Ising model on the trillium lattice: how to share the energy among clusters

The infinite trillium lattice has sites (2,1,−1), (0,0,0), (−1,2,1), (1,−1,2), repeated with periods (4,0,0), (0,4,0) and (0,0,4), with metric R² = x² + y² + z². Each site has a spin σ = ±1, and H = Σ J σᵢσⱼ − Σ h σᵢ, counting each pair once, with couplings labelled by symmetry class.

class | R² | example | pairs per site
1 | 6 | (2,1,−1) to (0,0,0) | 3
2 | 14 | (0,0,0) to (3,2,1) | 6
3 | 16 | (0,0,0) to (4,0,0) | 3

Bound the ground-state energy per site, E₀, for (J₁, J₂, J₃, h) = (6, 1, 1, 21), (−8, 3, 2, 7) and (1, 1, −1, 12).

Lower bounds given as decimals are rounded down. Gaps come from the printed bounds.

With spatial averages M = ⟨σ⟩ and C = ⟨σᵢσⱼ⟩, the energy per site is E = 3J₁C₁ + 6J₂C₂ + 3J₃C₃ − hM. If a cluster's energy ε averages to E over its symmetry images, then E₀ ≥ min ε. Equal shares divide each coefficient by the number of such terms in the cluster. Optimized shares, from a linear program, move weight between terms that are congruent under the lattice's symmetries. Consistent marginals also allow differences of congruent products that are not in H, which average to zero too. Every bound is checked exactly on all states. The clusters need not be nested, and a site's letter also stands for its value.

sites | cluster | terms in M, C₁, C₂, C₃ | states up to symmetry
6 | a (3,2,−3), b (1,−1,−2), c (1,3,−2), d (0,0,0), e (4,0,0), f (3,2,1) | 6, 3, 6, 3 | 16
7 | a (1,−1,−2), b (−2,1,−1), c (2,1,−1), d (0,0,0), e (−1,−2,1), f (−1,2,1), g (1,−1,2) | 7, 9, 6, 3 | 32
9 | a (2,1,−1), b (0,0,0), c (4,0,0), d (3,−2,1), e (−1,2,1), f (3,2,1), g (1,−1,2), k (1,3,2), l (2,1,3) | 9, 13, 14, 5 | 272
11 | a (−1,2,−3), b (1,3,−2), c (−2,1,−1), d (2,1,−1), e (−4,0,0), f (0,0,0), g (0,4,0), k (−1,−2,1), l (−1,2,1), m (−3,−1,2), o (−2,1,3) | 11, 15, 18, 6 | 384

The 7-site cluster can be checked by hand. The table below lists its states up to symmetry, with their sums of the terms in M, C₁, C₂, C₃, and their energies.
For (6, 1, 1, 21), equal shares for (M, C₁, C₂, C₃) are (−3, 2, 1, 1), which gives ε₁ ≥ −12. Adding (1/6)(a + b + c + e + f + g) − d − (1/9)(ac + bf + eg) + (1/18)(ad + bd + cd + de + df + dg), which averages to 0, gives ε₁′ ≥ −32/3.
For (−8, 3, 2, 7), equal shares are (−1, −8/3, 3, 2), which gives ε₂ ≥ −73/3. Adding −(3/4)(a + b + c + e + f + g) + (9/2)d + (8/3)(ac + bf + eg) − (4/3)(ad + bd + cd + de + df + dg), which averages to 0, gives ε₂′ ≥ −16.
For (1, 1, −1, 12), equal shares are (−12/7, 1/3, 1, −1), which gives ε₃ ≥ −206/21. Adding −(17/42)(ac + bf + eg) + (17/84)(ad + bd + cd + de + df + dg), which averages to 0, gives ε₃′ ≥ −9.

abcdefg | sums of its terms | ε₁ | 9ε₁′ | 3ε₂ | 2ε₂′ | 21ε₃ | 14ε₃′
+++++++ | 7, 9, 6, 3 | 6 | 54 | −21 | −14 | −126 | −84
++++++− | 5, 5, 2, 1 | −2 | −20 | −31 | −23 | −124 | −77
+++++−− | 3, 1, 2, −1 | −6 | −58 | −5 | −8 | −38 | −14
++++−+− | 3, 5, −2, −1 | −2 | −26 | −73 | −32 | −94 | −74
++++−−+ | 3, 1, −2, 3 | −6 | −58 | −17 | −16 | −206 | −126
++++−−− | 1, 1, −2, 1 | −2 | −28 | −23 | −1 | −92 | −67
+++−+++ | 5, −3, 6, 3 | −12 | −96 | 81 | 68 | −138 | −126
+++−++− | 3, −3, 2, 1 | −12 | −96 | 39 | 27 | −108 | −89
+++−+−− | 1, −3, 2, −1 | −8 | −60 | 33 | 10 | 6 | 4
+++−−+− | 1, 1, −2, −1 | −4 | −28 | −35 | −14 | −50 | −56
+++−−−+ | 1, −3, −2, 3 | −8 | −60 | 21 | 2 | −162 | −108
+++−−−− | −1, 1, −2, 1 | 4 | 44 | −17 | −15 | −20 | −19
++−++−− | 1, −3, 6, −3 | −6 | −60 | 57 | 31 | 132 | 105
++−+−++ | 3, 1, −2, −1 | −10 | −94 | −41 | −32 | −122 | −70
++−+−+− | 1, 1, −2, −3 | −6 | −64 | −47 | −17 | −8 | −11
++−+−−+ | 1, −3, −2, 1 | −10 | −96 | 9 | −1 | −120 | −63
++−+−−− | −1, −3, 2, −1 | −2 | −30 | 39 | 38 | 78 | 52
++−−+−− | −1, −3, 6, −3 | 0 | 12 | 63 | 17 | 204 | 153
++−−−++ | 1, −3, −2, −1 | −12 | −96 | −3 | −14 | −78 | −52
++−−−+− | −1, 1, −2, −3 | 0 | 8 | −41 | −31 | 64 | 37
++−−−−+ | −1, −3, −2, 1 | −4 | −24 | 15 | −15 | −48 | −15
++−−−−− | −3, 1, 2, −1 | 12 | 116 | 13 | −8 | 178 | 130
+−++−−− | −1, 1, −2, −1 | 2 | 2 | −29 | 14 | 22 | −8
+−+−−−− | −3, 5, −2, −1 | 16 | 148 | −55 | −32 | 122 | 70
+−−+−+− | −1, −3, −2, −1 | −6 | −66 | 3 | 14 | −6 | −4
+−−+−−+ | −1, −3, −2, 3 | −2 | −30 | 27 | 30 | −90 | −60
+−−+−−− | −3, −3, 2, 1 | 6 | 36 | 57 | 69 | 108 | 55
+−−−−+− | −3, 1, −2, −1 | 8 | 80 | −23 | −32 | 94 | 74
+−−−−−+ | −3, 1, −2, 3 | 12 | 116 | 1 | −16 | 10 | 18
+−−−−−− | −5, 5, 2, 1 | 28 | 256 | −1 | −9 | 236 | 163
−−−+−−− | −5, −3, 6, 3 | 18 | 138 | 111 | 124 | 222 | 114
−−−−−−− | −7, 9, 6, 3 | 48 | 432 | 21 | 14 | 378 | 252

For (6, 1, 1, 21), take σ = −1 only where z ≡ 0 mod 3 (12-site cell). Its moments (M, C₁, C₂, C₃) are (1/3, −1/3, 1/9, 5/9), so E₀ ≤ −32/3. The table gives a lowest state of each cluster under equal shares, and its lower bounds. Gaps, in brackets, are relative to the ordering energy (a uniformly random configuration’s energy minus this one’s), 32/3. Consistent marginals gain nothing over optimized shares on these clusters. An entry “same” repeats the bound to its left.

sites | lowest state | equal | optimized
6 | ++−−−+ | −19 (78%) | same
7 | +++−+++ | −12 (13%) | −32/3
9 | +−+++−++− | −12.097 (13%) | −32/3
11 | +−+++−++−−+ | −854/55 (46%) | −32/3

So E₀ = −32/3. On 7 sites equal shares pick +++−+++, which, averaged over the cluster's symmetries, gives ⟨d⟩ = −1 but ⟨a⟩ = 1, although these are congruent.

For (−8, 3, 2, 7), take σ = −1 only where y + z ≡ 0, 1, 7 mod 8 (8-site cell). Its moments are (0, 1/3, −1/3, −1/3), so E₀ ≤ −16. Gaps, in brackets, are relative to the ordering energy, 16. Consistent marginals gain nothing over optimized shares on these clusters.

sites | lowest state | equal | optimized
6 | ++++−− | −103/3 (115%) | same
7 | ++++−+− | −73/3 (52%) | −16
9 | +−+−−+−++ | −21.323 (33%) | −16
11 | ++−++−++−++ | −1099/55 (25%) | −16

So E₀ = −16. On 7 sites equal shares pick ++++−+−, which gives ⟨ad⟩ = 1/3 but ⟨ac⟩ = 1.

For (1, 1, −1, 12), take σ = −1 only where x ≡ 2 mod 4 (4-site cell). Its moments are (1/2, 0, 0, 1), so E₀ ≤ −9. Gaps, in brackets, are relative to the ordering energy, 9. Consistent marginals gain nothing over optimized shares on these clusters.

sites | lowest state | equal | optimized
6 | +++−−+ | −10 (11%) | same
7 | ++++−−+ | −206/21 (9.0%) | −9
9 | −+++++++− | −10.294 (14%) | −9
11 | ++++−−−++++ | −1538/165 (3.6%) | −9

So E₀ = −9.

The linear programs for the two largest clusters took 0.2 s on 9 sites and 0.2 s on 11 sites.